Ground state of 16 particles with the Coulomb repulsion 1/r on a hemisphere

16 identical classical particles lie on the part z ≥ 0 of the sphere ρ² + z² = 1 (ρ is the distance from the z axis). Each of the 120 pairs adds v = 1/r, with r the straight-line distance. Enclose the lowest energy E₀ over all configurations.

Bounds, including the cost of any other n, are rounded outwards (lower ones down, upper ones up). Gaps come from the printed bounds.

The tangent in r² at r = 1.46 gives v ≥ 1.0273 − 0.16067r² (rounded outwards). All points lie in a ball of squared radius 1, so Σ_pairs r² ≤ 256, and E₀ ≥ 82.1. A regular 16-gon at ρ = 1 has the distances 0.39, 0.765, 1.111, 1.414, 1.663, 1.848, 1.962, 2. Unrounded, they give v = 2.56, 1.31, 0.900, 0.707, 0.601, 0.541, 0.510, 0.500, so E₀ ≤ 118.1.

The best of 600 numerical descents (point group C5v), with its particles grouped by place on the meridian, and with distances and energies from the unrounded positions:
particles | ρ | z | azimuths φ (°) | nearest r | Σv within
1 | 0 | 1 | – | 0.809 | 0
5 | 0.74 | 0.672 | 18 90 162 234 306 | 0.771 | 9.2982
10 | 1 | 0 | 0 37 72 109 144 181 216 253 288 325 | 0.608 | 38.6292
Pairs between rows add 6.1776 (1 with 2), 7.0711 (1 with 3), 40.7839 (2 with 3). The total, verified and rounded up, gives E₀ ≤ 101.9600.

Let K(x, x′) = Σ_m K_m(s, s′) cos m(φ − φ′), s being the place on the meridian. If each K_m is a positive semidefinite form in a few functions of s, then Σ_ij K, with i = j included, is a sum of squares. Subtracting it and sharing the one-body terms among the pairs gives E₀ ≥ 120 min [v − 2K(x, x′) + W(x) + W(x′)] with W = −K(x, x)/15. With functions adapted to the trial configuration above, a semidefinite program picks K at sampled positions, and the minimum is then bounded rigorously on small cells that cover all positions. Its dual, the relaxed optimum, is a pair distribution that no configuration need have. The table gives its (uncertified) particle count and mean z in zones cut midway between the rows above. Gaps are relative to 16a|v′(a)| = 26.3, with a = 0.608 the median nearest distance.
functions for m = 0, 1, … | relaxed optimum | lower bound | gap | seconds
3 2 1 1 | 0.04 at 0.97, 3.65 at 0.82, 12.31 at ≈0 | 94.62 | 28% | 4.6
4 3 2 2 1 | 0.02 at 0.97, 4.2 at 0.79, 11.78 at ≈0 | 99.20 | 10% | 5.1
6 4 4 3 2 2 1 1 | 0.65 at 0.98, 4.86 at 0.71, 10.49 at ≈0 | 101.647 | 1.2% | 5.6
8 6 5 5 4 4 3 3 2 2 1 | 1 at 1, 4.98 at 0.67, 10.02 at ≈0 | 101.9520 | 0.030% | 6.9
10 8 8 7 7 6 6 5 4 4 3 3 2 2 1 1 | 1 at 1, 5 at 0.67, 10 at ≈0 | 101.9537 | 0.024% | 6.6

A harmonic costs nothing on a thin ring where its own sum vanishes. On the trial's largest row, the unrounded angles give Σ_ij cos m(φ − φ′) = 0, 0, 0, 0, 0.07, 0, 0, 0, 0, 99.72, 0, 0, 0, 0 for m = 1 to 14. Most of the best kernel's gap of 0.0063 is lost in passing from sampled positions to whole cells.

The number n of particles with z > cos(9π/64) ≈ 0.904 is 1 in the trial and 1 in the best kernel's relaxed optimum. Once n is fixed, pairs with two, one or no particles there can have separate minima. For n = 1 a new kernel gives 15 × 0.8600346 + 105 × 0.848124 ≥ 101.9535. One more kernel is made for n = 0 and one for n = 2 to 16 together (35 s in all), and each n takes the best bound from any kernel, the earlier ones included:
n | E, at least
0 | 102.0929
1 | 101.9537
2 | 102.1922
3 | 102.4308
4 to 16 | 102.6518
Every ground state thus has n = 1, and any other n costs at least 0.13 more. In all, 101.9537 ≤ E₀ ≤ 101.9600, a gap of 0.024% against the tangent's 76%.